Ising model on the fcc lattice of corners and face centres, with J₁, J₁′, J₂, J₂″ and h

The infinite fcc lattice of corners and face centres consists of the integer points (x, y, z) with no odd coordinate (type A) or two (type B), with metric R² = x² + y² + z². Each site has a spin σ = ±1, and H = Σ J σᵢσⱼ − Σ h σᵢ, counting each pair once, with couplings labelled by symmetry class.

class | R² | example | pairs per site
1 | 2 | (0,0,0) to (1,1,0), A–B | 3
1′ | 2 | (1,1,0) to (1,0,1), B–B | 3
2 | 4 | (−1,1,0) to (1,1,0), B–B, ends share 2 class-1 neighbours | 3/2
2″ | 4 | (0,1,1) to (2,1,1), B–B, ends share no class-1 neighbours | 3/4

Bound the ground-state energy per site, E₀, for (J₁, J₁′, J₂, J₂″, h) = (8, 8, 5, 1, 27), (−6, 5, 4, 1, 11), (12, 6, 7, 10, 3) and (10, 7, 7, 7, 116).

With spatial averages M = ⟨σ⟩ and C = ⟨σᵢσⱼ⟩, the energy per site is E = 3J₁C₁ + 3J₁′C₁′ + (3/2)J₂C₂ + (3/4)J₂″C₂″ − (1/4)hM_A − (3/4)hM_B. An inequality that holds in every state of a small cluster can be averaged over all the cluster's symmetry images. That makes it a linear constraint on these moments in any configuration, periodic or not. Below, a, b, c, … are the values on a cluster's sites, in order, and brackets give the classes of their pairs. Each step adds a constraint that the last optimum violates, and minimizes E again. The steps were picked from a wider search, with the final certificate known.

For (8, 8, 5, 1, 27), E = −(27/4)M_A − (81/4)M_B + 24C₁ + 24C₁′ + (15/2)C₂ + (3/4)C₂″. Term by term, E ≥ −333/4 at the moments (M_A, M_B, C₁, C₁′, C₂, C₂″) = (1, 1, −1, −1, −1, −1).
On the pair a (1,1,0), b (1,0,1) [types BB; in class 1′], L₁ = ⟨(1−a)(1−b)⟩ = 1 − 2M_B + C₁′ ≥ 0. It was −2 at the last optimum; now linear programming gives E ≥ −63 at (1, 0, −1, −1, −1, −1).
On (0,0,0), (1,1,0) [types AB; in class 1], L₂ = ⟨(1−a)(1−b)⟩ = 1 − M_A − M_B + C₁ ≥ 0. It was −1; now E ≥ −225/4 at (0, 0, −1, −1, −1, −1).
On the equilateral triangle a (1,1,0), b (1,0,1), c (0,1,1) [types BBB; all pairs in class 1′], ⟨(a+b+c)²⟩ = 3 + 6C₁′ ≥ 1, as the sum is odd, so L₃ = 1 + 3C₁′ ≥ 0. It was −2; now E ≥ −179/4 at (−1/3, 1/3, −1, −1/3, −1, −1).
On (0,1,1), (2,1,1) [types BB; in class 2″], L₄ = ⟨(1−a)(1−b)⟩ = 1 − 2M_B + C₂″ ≥ 0. It was −2/3; now E ≥ −177/4 at (−1/3, 1/3, −1, −1/3, −1, −1/3).
On the tetrahedron a (1,−1,0), b (0,0,0), c (1,1,0), d (1,0,1) [types BABB; ab, bc, bd in class 1; ad, cd in 1′; ac in 2], ⟨(a+b+c+d−1)²⟩ = 5 − 2M_A − 6M_B + 6C₁ + 4C₁′ + 2C₂ ≥ 1, so L₅ = 2 − M_A − 3M_B + 3C₁ + 2C₁′ + C₂ ≥ 0. It was −10/3; now E ≥ −89/4 at (1/3, −1, −1, −1/3, −1, −1).
On a (1,0,−1), b (1,−1,0), c (0,0,0), d (1,1,0), e (1,0,1) [types BBABB; ac, bc, cd, ce in 1; ab, ad, be, de in 1′; ae, bd in 2], ⟨(a+b+c+d+e)²⟩ = 5 + 8C₁ + 8C₁′ + 4C₂ ≥ 1, so L₆ = 1 + 2C₁ + 2C₁′ + C₂ ≥ 0. It was −8/3; now E ≥ −39/2 at (1/3, 0, −2/3, −1/3, 1, −1).
On the regular tetrahedron a (0,0,0), b (1,1,0), c (1,0,1), d (0,1,1) [types ABBB; ab, ac, ad in 1; bc, bd, cd in 1′], ⟨(a+b+c+d−1)²⟩ = 5 − 2M_A − 6M_B + 6C₁ + 6C₁′ ≥ 1, so L₇ = 2 − M_A − 3M_B + 3C₁ + 3C₁′ ≥ 0. It was −4/3; now E ≥ −18 at (1, 0, 0, −1/3, −1/3, −1).
On a (1,1,0), b (1,0,1), c (0,1,1), d (2,1,1), e (1,2,1) [types BBBBB; ab, ac, ad, ae, bc, bd, ce, de in 1′; be, cd in 2″], ⟨(a+b+c+d+e)²⟩ = 5 + 16C₁′ + 4C₂″ ≥ 1, so L₈ = 1 + 4C₁′ + C₂″ ≥ 0. It was −4/3; now E ≥ −17 at (1, 0, 0, −1/3, −1/3, 1/3).
The certificate is E + 17 = (7/8)L₃ + (45/8)L₅ + (15/8)L₆ + (9/8)L₇ + (3/4)L₈, in which no term is negative. From above, a search of periodic cells suggests σ = −1 only at (1,3,0), (1,0,1), (0,1,1), (1,3,2), (0,1,3), (1,2,3), with periods (2,0,2), (2,0,−2), (0,4,0) (16-site cell). Per cell 24 of 48, 32 of 48, 16 of 24 and 4 of 12 pairs are antiparallel, which matches the optimum, so E₀ = −17.
Relative to the ordering energy (a uniformly random configuration’s energy minus this one’s), 17, the gap went 390%, 271%, 231%, 163%, 160%, 31%, 15%, 5.9%, 0, and dropping one constraint reopens it to 2.6% (L₃), 24% (L₅), 25% (L₆), 8.8% (L₇) or 5.9% (L₈). For general couplings the multipliers are 0 on L₂, (8J₁′ + 4J₂ + h − 12J₁ − 8J₂″)/8 on L₃, (12J₂ + 3h − 12J₁)/8 on L₅, (12J₁ − 3h)/8 on L₆, (12J₁ − 12J₂ − h)/8 on L₇ and 3J₂″/4 on L₈. Varying h alone, the proof holds for 20 ≤ h ≤ 32.

For (−6, 5, 4, 1, 11), E = −(11/4)M_A − (33/4)M_B − 18C₁ + 15C₁′ + 6C₂ + (3/4)C₂″. With L₁ to L₈, E ≥ −137/4 at (1, 1/3, 1, −1/3, −1, 1/3).
On (−1,1,0), (1,1,0) [types BB; in class 2], L₉ = ⟨(1−a)(1−b)⟩ = 1 − 2M_B + C₂ ≥ 0. It was −2/3; now E ≥ −63/2 at (1, 0, 1, −1/3, −1, 1/3).
On the sites of L₂, L₁₀ = ⟨(1−a)(1+b)⟩ = 1 − M_A + M_B − C₁ ≥ 0. It was −1; now E ≥ −115/4 at (0, 0, 1, −1/3, −1, 1/3).
On (0,0,0), (1,1,0), (1,0,1) [types ABB; ab, ac in 1; bc in 1′], (b+c−a)² ≥ 1 gives L₁₁ = 1 − 2C₁ + C₁′ ≥ 0. It was −4/3; now E ≥ −223/12 at (2/3, 0, 1/3, −1/3, −1, 1/3).
On (0,0,0), (−1,1,0), (1,1,0) [types ABB; ab, ac in 1; bc in 2], (b+c−a)² ≥ 1 gives L₁₂ = 1 − 2C₁ + C₂ ≥ 0. It was −2/3; now E ≥ −73/4 at (1, 1/3, 1/3, −1/3, −1/3, 1/3).
On the sites of L₆, ⟨(a+b−c+d+e)²⟩ = 5 − 8C₁ + 8C₁′ + 4C₂ ≥ 1, so L₁₃ = 1 − 2C₁ + 2C₁′ + C₂ ≥ 0. It was −2/3; now E ≥ −127/8 at (1, 1/2, 1/2, 0, 0, 0).
On the regular octahedron a (1,1,0), b (1,0,1), c (0,1,1), d (2,1,1), e (1,2,1), f (1,1,2) [types BBBBBB; ab, ac, ad, ae, bc, bd, bf, ce, cf, de, df, ef in 1′; af, be, cd in 2″], ⟨(a+b+c+d+e+f−3)²⟩ = 15 − 36M_B + 24C₁′ + 6C₂″ ≥ 1, so L₁₄ = 7 − 18M_B + 12C₁′ + 3C₂″ ≥ 0. It was −2; now E ≥ −123/8 at (1, 1/2, 1/2, 0, 0, 2/3).
The certificate is E + 123/8 = (15/8)L₁ + 3L₁₁ + (39/16)L₁₂ + (57/16)L₁₃ + (1/4)L₁₄ + (11/4)(1 − M_A). Take σ = −1 only at (1,0,−1), (1,3,0), (0,1,1), (2,1,1), (1,−1,2), (1,2,3), with periods (4,0,0), (2,4,0), (2,0,4) (32-site cell). Per cell 24 of 96, 48 of 96, 24 of 48 and 4 of 24 pairs are antiparallel, which matches the optimum, so E₀ = −123/8.
Relative to the ordering energy, 123/8, the gap went 123%, 105%, 87%, 21%, 19%, 3.3%, 0, and dropping one constraint reopens it to 11% (L₁₁), 15% (L₁₃) or 3.3% (L₁₄). Dropping just L₁ or L₁₂ costs nothing. For general couplings the multipliers are (3h − 18J₂″)/8 on L₁, (−3J₁ − 3J₂)/2 on L₁₁, (12J₂ + 6J₂″ + 3h − 12J₁ − 24J₁′)/16 on L₁₂, (12J₁ + 24J₁′ + 12J₂ − 6J₂″ − 3h)/16 on L₁₃, J₂″/4 on L₁₄ and h/4 on (1 − M_A). Varying h alone, the proof holds for 6 ≤ h ≤ 30. Above 30 the structure is beaten by σ = −1 only at (1,1,0), with periods (2,2,0), (2,0,2), (0,2,2) (8-site cell), with moments (1, 2/3, 2/3, 1/3, 1/3, 1/3).

For (12, 6, 7, 10, 3), E = −(3/4)M_A − (9/4)M_B + 36C₁ + 18C₁′ + (21/2)C₂ + (15/2)C₂″. With L₁ to L₁₄, E ≥ −36 at (0, 0, −1, 1, −1, −1).
On the sites of L₁₂, (a+b+c)² ≥ 1 gives L₁₅ = 1 + 2C₁ + C₂ ≥ 0. It was −2; now E ≥ −129/4 at (1/2, −1/2, −1, 0, 1, −1).
On the sites of L₁₁, (a+b+c)² ≥ 1 gives L₁₆ = 1 + 2C₁ + C₁′ ≥ 0. It was −1; now E ≥ −207/8 at (1/2, 0, −1/2, 0, 0, −1).
On the sites of L₆, ⟨(a+b+2c+d+e−1)²⟩ = 9 − 4M_A − 8M_B + 16C₁ + 8C₁′ + 4C₂ ≥ 1, so L₁₇ = 2 − M_A − 2M_B + 4C₁ + 2C₁′ + C₂ ≥ 0. It was −1/2; now E ≥ −51/2 at (0, 0, −1/2, 0, 0, −1).
On a (1,−1,0), b (0,0,0), c (2,0,0), d (1,1,0), e (1,0,1), f (0,1,1), g (2,1,1) [types BAABBBB], add these lines, whose means follow the arrows:
  ab + ac + bd + be + bf + cd + ce + cg → 8C₁
  ae + de + df + dg + ef + eg → 6C₁′
  ad → C₂
  fg → C₂″
Over 2⁷ states the least sum is −4, so L₁₈ = 4 + 8C₁ + 6C₁′ + C₂ + C₂″ ≥ 0. It was −1; now E ≥ −93/4 at (1/3, 0, −1/3, 0, −1/3, −1).
On a (1,0,−1), b (1,−1,0), c (0,0,0), d (2,0,0), e (1,1,0), f (1,0,1), g (0,1,1), k (2,1,1) [types BBAABBBB], add:
  −(c + d) → −2M_A
  −(a + b + e + f) → −4M_B
  ac + ad + bc + bd + ce + cf + cg + de + df + dk → 10C₁
  ab + ae + bf + ef → 4C₁′
  af + be → 2C₂
  gk → C₂″
Over 2⁸ states the least sum is −5, so L₁₉ = 5 − 2M_A − 4M_B + 10C₁ + 4C₁′ + 2C₂ + C₂″ ≥ 0. It was −2/3; now E ≥ −23 at (0, 0, −1/3, 0, −1/3, −1).
The certificate is E + 23 = (3/8)L₄ + (15/8)L₆ + (23/4)L₁₅ + (17/8)L₁₈ + (3/8)L₁₉ + (37/8)(1 + C₂″). Take σ = −1 only at (0,0,0), (1,3,0), (0,1,1), (1,2,1), (0,0,2), (1,1,2), (1,2,3), (0,3,3), with periods (2,0,2), (2,0,−2), (0,4,0) (16-site cell). Per cell 32 of 48, 24 of 48, 16 of 24 and 12 of 12 pairs are antiparallel, which matches the optimum, so E₀ = −23.
Relative to the ordering energy, 23, the gap went 57%, 40%, 13%, 11%, 1.1%, 0, and dropping one constraint reopens it to 0.72% (L₄), 48% (L₁₅), 9.2% (L₁₈) or 1.1% (L₁₉). Dropping just L₆ costs nothing. The simpler choice of σ = −1 only at (1,0,1), (0,1,1), (1,1,2), with periods (2,2,0), (2,0,2), (0,2,2) (8-site cell) has moments (1, 0, 0, 0, −1, −1), so the certificate's nonzero term is L₁₈ = 2, and it lies (17/8)·2 = 17/4 above the lower bound.

For (10, 7, 7, 7, 116), E = −29M_A − 87M_B + 30C₁ + 21C₁′ + (21/2)C₂ + (21/4)C₂″. With L₁ to L₁₉, E ≥ −223/4 at (0, 2/3, −1/3, 1/3, 1/3, 1/3).
On a cluster of 16 sites, optimized weights (not listed), checked on all 2¹⁶ states, give L₂₀ = 47 − 24M_A − 88M_B + 34C₁ + 36C₁′ + 9C₂ + 6C₂″ ≥ 0. It was −6; now E ≥ −1103/20 at (3/5, 2/3, 4/15, 1/3, 1/3, 1/3).
The certificate is E + 1103/20 = (57/10)L₁ + (133/5)L₂ + (69/40)L₄ + (48/5)L₉ + (39/40)L₁₄ + (1/10)L₂₀. Take σ = −1 only where 5x − 3y + z ≡ 0 mod 12 (24-site cell). Per cell 24 of 72, 24 of 72, 12 of 36 and 6 of 18 pairs are antiparallel, and the moments are (2/3, 2/3, 1/3, 1/3, 1/3, 1/3), so −1103/20 ≤ E₀ ≤ −661/12. The gap, (1/10)·(2/3) = 1/15, comes from L₂₀ = 2/3. The search did not close it.
Relative to the ordering energy, 661/12, the gap went 1.2%, 0.12%, and dropping one constraint widens it to 3.6% (L₁), 21% (L₂), 4.3% (L₄), 18% (L₉), 1.9% (L₁₄) or 1.2% (L₂₀). The simpler choice of σ = −1 only at (1,1,0), with periods (2,2,0), (2,0,2), (0,2,2) (8-site cell) has moments (1, 2/3, 2/3, 1/3, 1/3, 1/3), so the certificate's nonzero term is L₂₀ = 4, and it lies (1/10)·4 = 2/5 above the lower bound.

The searches whose results were kept took 3 s.